Building the Kantorovich potential of four electrons on 12 sites of a simple cubic lattice

A finite lattice model has four electrons, at most one per site. The sites are A (0,3,0), B (1,3,0), C (0,1,1), D (1,2,1), E (0,3,1), F (1,3,1), G (1,0,2), H (1,1,2), J (0,2,2), K (1,2,2), L (0,3,2), M (0,4,2). The Coulomb pair energy 36/r is rounded to w = 36, 25, 21, 18, 16, 15, 13, 12, 11, 11, 10, 10, 9 at squared distances r² = 1, 2, 3, 4, 5, 6, 8, 9, 10, 11, 13, 14, 17. The mean occupations are ρ = A 0.3, B 0.4, C 0.1, D 0.3, E 0.4, F 0.5, G 0.1, H 0.2, J 0.2, K 0.3, L 0.4, M 0.8. A plan is a mixture of configurations (lists of occupied sites) with these means, and V is the least mean repulsion of any plan. No quantum state with these occupations has less.

The pair energies are
   B  C  D  E  F  G  H  J  K  L  M
A 36 16 21 36 25 10 12 16 15 18 16
B    15 25 25 36 10 13 15 16 16 15
C       25 18 16 21 25 25 21 16 11
D          25 36 16 25 25 36 21 15
E             36 11 15 25 21 36 25
F                11 16 21 25 25 21
G                   36 16 18 11  9
H                      25 36 16 11
J                         36 36 18
K                            25 16
L                               36

Given any potential u on the sites, call a configuration's repulsion minus its sum of u its net energy. If c is the lowest of the 495 net energies, averaging gives V ≥ c + Σ u_i ρ_i. Start from u = 0. The lowest configuration is BCGM, so V ≥ c = 15 + 10 + 15 + 21 + 11 + 9 = 81.

If every lowest configuration has at most k electrons in a set S, but ρ(S) > k, raising u on S by δ gains δ(ρ(S) − k), until a fuller configuration ties. Each step scans many sets for an S with a large gain. It lists the configurations that are lowest, then one that ties with them soonest and its present net energy.
1. S = EFHL has ρ = 1.5 but gets none from BCGM. BCGL has 1 there, at 89, so δ = 8. Now u = (0, 0, 0, 0, 8, 8, 0, 8, 0, 0, 8, 0), c = 81, V ≥ 93.
2. S = ABCDEFJKLM has ρ = 3.7 but gets 3 from BCGL, BCGM, CFGM. BCKM has 4 there, at 94, so δ = 13. Now u = (13, 13, 13, 13, 21, 21, 0, 8, 13, 13, 21, 13), c = 42, V ≥ 102.1.
3. S = ABDEFJKLM has ρ = 3.6 but gets at most 3 from BCGL, BCGM, BCKM, CFGM. AFJM has 4 there, at 117 − 13 − 21 − 13 − 13 = 57, so δ = 15. Now u = (28, 28, 13, 28, 36, 36, 0, 8, 28, 28, 36, 28), c = −3, V ≥ 111.1.
4. S = DEFLM has ρ = 2.4 but gets at most 2 from AFJM, BCKM. ADLM has 3 there, at 127 − 28 − 28 − 36 − 28 = 7, so δ = 10. Now u = (28, 28, 13, 38, 46, 46, 0, 8, 28, 28, 46, 38), c = −23, V ≥ 115.1.
5. S = CDEFHJKL has ρ = 2.4 but gets 2 from ADLM, AFJM. CFLM has 3 there, at 125 − 13 − 46 − 46 − 38 = −18, so δ = 5. Now u = (28, 28, 18, 43, 51, 51, 0, 13, 33, 33, 51, 38), c = −33, V ≥ 117.1.
6. S = BDEFGH has ρ = 1.9 but gets 1 from ADLM, AFJM, CFLM. BDLM has 2 there, at 128 − 28 − 43 − 51 − 38 = −32, so δ = 1. Now u = (28, 29, 18, 44, 52, 52, 1, 14, 33, 33, 51, 38), c = −34, V ≥ 118.
7. S = DFHK has ρ = 1.3 but gets 1 from ADLM, AFJM, BDLM, BEKM, CFLM, DEGM, DEJM. AFHL has 2 there, at 112 − 28 − 52 − 14 − 51 = −33, so δ = 1. Now u = (28, 29, 18, 45, 52, 53, 1, 15, 33, 34, 51, 38), c = −35, V ≥ 118.3.
8. S = BCDFGHJK has ρ = 2.1 but gets at most 2 from ADLM, AFHL, AFJM, AFKM, BDLM, BEKM, CFLM, DEGM, DEJM. CFKM has 3 there, at 110 − 18 − 53 − 34 − 38 = −33, so δ = 2. Now u = (28, 31, 20, 47, 52, 55, 3, 17, 35, 36, 51, 38), c = −39, V ≥ 118.5.

The lowest configurations can now be mixed into ρ, and such a plan attains the bound:
probability | configuration | repulsion | sum of u
0.3 | BEKM | 25 + 16 + 15 + 21 + 25 + 16 = 118 | 157
0.2 | AFHL | 25 + 12 + 18 + 16 + 25 + 16 = 112 | 151
0.1 | AFJM | 25 + 16 + 16 + 21 + 21 + 18 = 117 | 156
0.1 | BDLM | 25 + 16 + 15 + 21 + 15 + 36 = 128 | 167
0.1 | CFLM | 16 + 16 + 11 + 25 + 21 + 36 = 125 | 164
0.1 | DEGM | 25 + 16 + 15 + 11 + 25 + 9 = 101 | 140
0.1 | DFJM | 36 + 25 + 15 + 21 + 21 + 18 = 136 | 175
Hence V = 0.3·118 + 0.2·112 + 0.1·117 + 0.1·128 + 0.1·125 + 0.1·101 + 0.1·136 = 118.5, which is 42.92 below the mean field, Σ_{i<j} w_ij ρ_i ρ_j = 161.42. Relative to that 42.92, the gap was 87% initially, 38% after step 2, 7.9% after step 4, 1.2% after step 6 and 0.47% after step 7.

Since c doesn't depend on ρ, the same u is a tangent bound for every other density:
charge moved | tangent bound | exact | an optimal plan
0.1 from F to H | 118.5 − 0.1·38 = 114.7 | 115.3 | 0.3 BEKM + 0.2 AFHL + 0.1 ADJM + 0.1 BDJM + 0.1 CFLM + 0.1 DEGM + 0.1 FHLM
0.2 from F to A | 118.5 − 0.2·27 = 113.1 | 114.3 | 0.3 BEKM + 0.2 AFHL + 0.1 ADJM + 0.1 ADLM + 0.1 AFJM + 0.1 BCLM + 0.1 DEGM
0.3 from L to K | 118.5 − 0.3·15 = 114 | 115.8 | 0.2 AFKM + 0.2 BDJM + 0.2 BEKM + 0.1 AFHL + 0.1 CFKM + 0.1 DEHM + 0.1 EFGK
0.6 from M to L | 118.5 + 0.6·13 = 126.3 | 131.9 | 0.2 BEKL + 0.1 AFHL + 0.1 AFJL + 0.1 AFKL + 0.1 BDJL + 0.1 BDLM + 0.1 CFLM + 0.1 DEGL + 0.1 EFHL